How low can the lattice energy of rigid-ion BaSiN₂ be, over all crystal structures?

Ions are modelled as classical hard spheres with central point charges: Ba²⁺ of radius 1.4 Å, Si⁴⁺ of radius 0.35 Å and N³⁻ of radius 1.45 Å. Two ions that don't overlap have the energy Z_i Z_j/r, with r in Å, so the unit is e²/(4πε₀ Å), about 14.4 eV. The radii only define a model, which needn't reproduce a real compound. Bound E₀, the infimum of the Ewald energy per formula unit over all periodic arrangements with the composition BaSiN₂, at any density and with any cell.

Bounds are rounded outwards (lower ones down, upper ones up). Gaps come from the printed bounds.

Onsager spreads each charge over its ion's surface. By Newton's theorem no pair energy changes, and the total with the self-energies Z²/(2R) is a nonnegative field energy. So E₀ ≥ −(4/1.4 + 16/0.35 + 18/1.45)/2 ≈ −(2.8571 + 45.7143 + 12.4138)/2 ≥ −30.5. Shells of like sign may overlap, since that only lowers their repulsion. So the cations' shells can grow by δ if the anions' shrink by δ. The best δ solves 4/(1.4 + δ)² + 16/(0.35 + δ)² = 18/(1.45 − δ)², and δ = 0.53 gives E₀ ≥ −(4/1.93 + 16/0.88 + 18/0.92)/2 ≈ −(2.0725 + 18.1818 + 19.5652)/2 ≥ −19.91.

The contact distances are Ba–Ba 2.8, Ba–Si 1.75, Ba–N 2.85, Si–Si 0.7, Si–N 1.8, N–N 2.9, and the radius ratios are 0.97 and 0.24. Each structure type (or its antitype) below has its free parameters tuned within a range and is shrunk until ions touch. Only the nearest shells are listed.
type | N around Ba | N around Si | touching, to 0.5% | volume (Å³) | E, at most
α-NaFeO₂ (c/a = 6.8) | 6 at 2.86, 6 at 4.16 | 6 at 2.09, 6 at 3.68 | Ba–N, N–N | 54.2 | −14.20
γ-LiFeO₂ (c/a = 1.8) | 4 at 2.85, 2 at 3.03 | 2 at 2.02, 4 at 2.85 | Ba–N | 79.4 | −13.01
chalcopyrite (c/a = 1.5) | 4 at 2.85, 4 at 4.00 | 4 at 2.23, 4 at 4.38 | Ba–N | 92.5 | −12.96
The first is R-3m (hexagonal axes) with a = 3.023 and c/a = 6.8, Ba at (0, 0, 0), Si at (0, 0, 1/2), N at (0, 0, 0.223).
The α-NaFeO₂ type lies 5.71 above the better smearing bound. Overlapping shells account (from unrounded values) for 3.3% (Ba–Ba), and field energy for the rest.

More generally, replace each pair energy by a smooth h_ij(r) that is no larger beyond contact. If the matrix of Fourier transforms ĥ_ij(k) is positive semidefinite, the sum of h over all pairs and self-pairs is a sum of squares over k, so E₀ ≥ −[h_BaBa(0) + h_SiSi(0) + 2h_NN(0)]/2. A semidefinite program takes h_ij as a Gaussian-smoothed pair energy plus a polynomial in r² times a Gaussian, and interval arithmetic verifies it. Its dual is the relaxed optimum, a set of neighbour shells (uncertified, and counted only above 0.02 neighbours) that no crystal need have. Gaps are relative to the best lattice energy found.
method | N touching Ba | N touching Si | h_BaBa(0), h_SiSi(0), h_NN(0) | lower bound | gap | seconds (per Gaussian width)
ionic radii | – | – | 2.857, 45.714, 6.207 | −30.5 | 115% | –
shifted radii | – | – | 2.0725, 18.1818, 9.7826 | −19.91 | 40% | –
degree 3 | 1.03 | 7.42 | 1.918, 13.395, 9.764 | −17.43 | 23% | 1.5
degree 7 | 2.42 | 6.19 | 1.768, 13.066, 9.398 | −16.82 | 18% | 2.5
degree 15 | 2.46 | 6.11 | 1.747, 13.012, 9.381 | −16.77 | 18% | 4.7
degree 23 | 2.46 | 6.11 | 1.747, 13.009, 9.382 | −16.76 | 18% | 9.6
So −16.76 ≤ E₀ ≤ −14.20.

nearest shells | relaxed optimum | α-NaFeO₂ type
Ba around Ba | 3.97 at 4.86, 5.00×10⁴ at 9.96 | 6 at 3.02, 6 at 5.24
Si around Ba | 2.64 at 3.81, 6.3 at 5.95 | 6 at 3.84, 6 at 4.89
N around Ba | 2.46 at 2.85, 3.75 at 4.56 | 6 at 2.86, 6 at 4.16
Si around Si | 10.1 at 2.79, 4.25 at 3.41 | 6 at 3.02, 6 at 5.24
N around Si | 6.11 at 1.80, 17.3 at 3.43 | 6 at 2.09, 6 at 3.68
N around N | 12.9 at 2.90, 11.5 at 4.51 | 3 at 2.90, 6 at 3.02
Without the hard cores between like charges, the bound falls to −17.79, and the optimum has N–N pairs at 2.38.